Quantum Max Cut on a bipartite graph with 14 vertices and 18 edges

On 14 qubits, hᵢⱼ = (1 − SWAPᵢⱼ)/2 projects on a singlet. Bound the top eigenvalue λ of Σ hᵢⱼ over the 18 edges 1–2, 1–12, 2–3, 2–5, 3–4, 4–5, 4–7, 5–6, 6–7, 7–8, 8–9, 9–10, 9–14, 10–11, 11–12, 11–14, 12–13, 13–14.

Bounds are rounded outwards (lower ones down, upper ones up). Percentages come from the printed bounds, and the share of λ that the matching achieves is rounded down.

Any state's score bounds λ from below. A maximum cut, {1,3,5,7,9,11,13} | {2,4,6,8,10,12,14}, takes every edge, and scores 18/2 as a product state. Singlets on the matching 1–2, 3–4, 5–6, 7–8, 9–14, 10–11, 12–13 leave 1/4 on the other edges, and score 7 + 11/4 = 9.75.

From above, a star of d edges has Σh ≤ (d+1)/2, so the positive parts of 2⟨h⟩ − 1 form a fractional matching. Its dual, yᵢ + yⱼ ≥ 1 with y = 1 on {1,3,5,7,9,11,13} (0 elsewhere), gives λ ≤ (18 + 7)/2 = 12.5.

Squares of Hermitian operators are nonnegative, and expand by h² = h and {hᵢⱼ, hᵢₖ} = (hᵢⱼ + hᵢₖ − hⱼₖ)/2. Images are under the 4 symmetries generated by (1 8)(2 7)(3 6)(4 5)(9 12)(10 13)(11 14) and (1 8)(2 9)(3 10)(4 11)(5 14)(6 13)(7 12).
  (3 − 2(h₁,₂ + h₁,₁₂))² = 9 − 6(h₁,₂ + h₁,₁₂) − 2h₂,₁₂, weight 22, 2 images
  (10 − 6h₁,₂ − 5h₂,₃ − 4h₂,₅)² = 100 − 57h₁,₂ − 50h₂,₃ − 42h₂,₅ − 15h₁,₃ − 12h₁,₅ − 10h₃,₅, weight 11, 4 images
  (7 − 4h₂,₃ − 5h₃,₄)² = 49 − 30h₂,₃ − 35h₃,₄ − 10h₂,₄, weight 7, 4 images
  (9 − 3h₂,₅ − 4h₄,₅ − 6h₅,₆)² = 81 − 30h₂,₅ − 38h₄,₅ − 51h₅,₆ − 6h₂,₄ − 9h₂,₆ − 12h₄,₆, weight 10, 4 images
The weighted sum is ≥ 0, with constant 2×22×9 + 4×11×100 + 4×7×49 + 4×10×81 = 9408. Dropping non-edges, each coefficient of −h should reach 760:
  1–2, 1–12, 7–8, 8–9: 22×6 + 11×57 = 759, short by 1 each
  2–3, 6–7, 9–10, 12–13: 11×50 + 7×30 = 760
  2–5, 4–7, 9–14, 11–12: 11×42 + 10×30 = 762
  3–4, 5–6, 10–11, 13–14: 7×35 + 10×51 = 755, short by 5 each
  4–5, 11–14: 2×10×38 = 760
Since h ≤ 1, λ ≤ (9408 + 24)/760 < 12.4106.

Diagonalization certifies 11.7578 ≤ λ ≤ 11.7579. Measured from the lower end, the stars are 6.3% off and these squares 5.6%. At level k of a hierarchy, a semidefinite program finds the best sum of squares of degree-k polynomials in Paulis or swaps:
  Pauli level 1 (28 moments): λ ≤ 18.0001, 53% off
  swap level 1 (823 moments, 0.5 s): λ ≤ 11.9409, 1.6% off
  Pauli level 2 (823 moments, 1 s): λ ≤ 11.8039, 0.39% off
  swap level 1 plus products of two edges (2715 moments, 11 s): λ ≤ 11.7591, 0.011% off

Uncertified ⟨h⟩ at swap level 1 (in brackets, the top eigenstate), for one edge of each symmetry class: 0.68 (0.65) on 1–2, 0.67 (0.68) on 2–3, 0.59 (0.58) on 2–5, 0.74 (0.71) on 3–4, 0.62 (0.63) on 4–5. The relaxation puts 7.512 on the 21 pairs within {1…7}, where a total spin ≥ 1/2 allows (7 − 1)(7 + 3)/8 = 7.5. That constraint with its symmetry images gives 11.9398, closing 1% of the gap.

Total spin 7 scores 0. For each lower total spin S, the top eigenvalue, and its bound from swap level 1 with ⟨hS²⟩ = S(S+1)⟨h⟩ imposed:
  S = 6, irrep [13,1], dimension 14 − 1 = 13: x/2 ≈ 2.699, where x⁴ − 11x³ + 39x² − 51x + 20 = 0; bound 2.808
  S = 5, irrep [12,2], dimension 91 − 14 = 77: 5.313; bound 5.523
  S = 4, irrep [11,3], dimension 364 − 91 = 273: 7.430; bound 7.839
  S = 3, irrep [10,4], dimension 1001 − 364 = 637: 9.242; bound 9.636
  S = 2, irrep [9,5], dimension 2002 − 1001 = 1001: 10.485; bound 10.916
  S = 1, irrep [8,6], dimension 3003 − 2002 = 1001: 11.434; bound 11.688
  S = 0, irrep [7,7], dimension 3432 − 3003 = 429: 11.758; bound 11.940
Only S = 0 has a bound reaching λ.

By the printed squares alone, the matching achieves 9.75/12.4106 ≥ 78.5% of λ.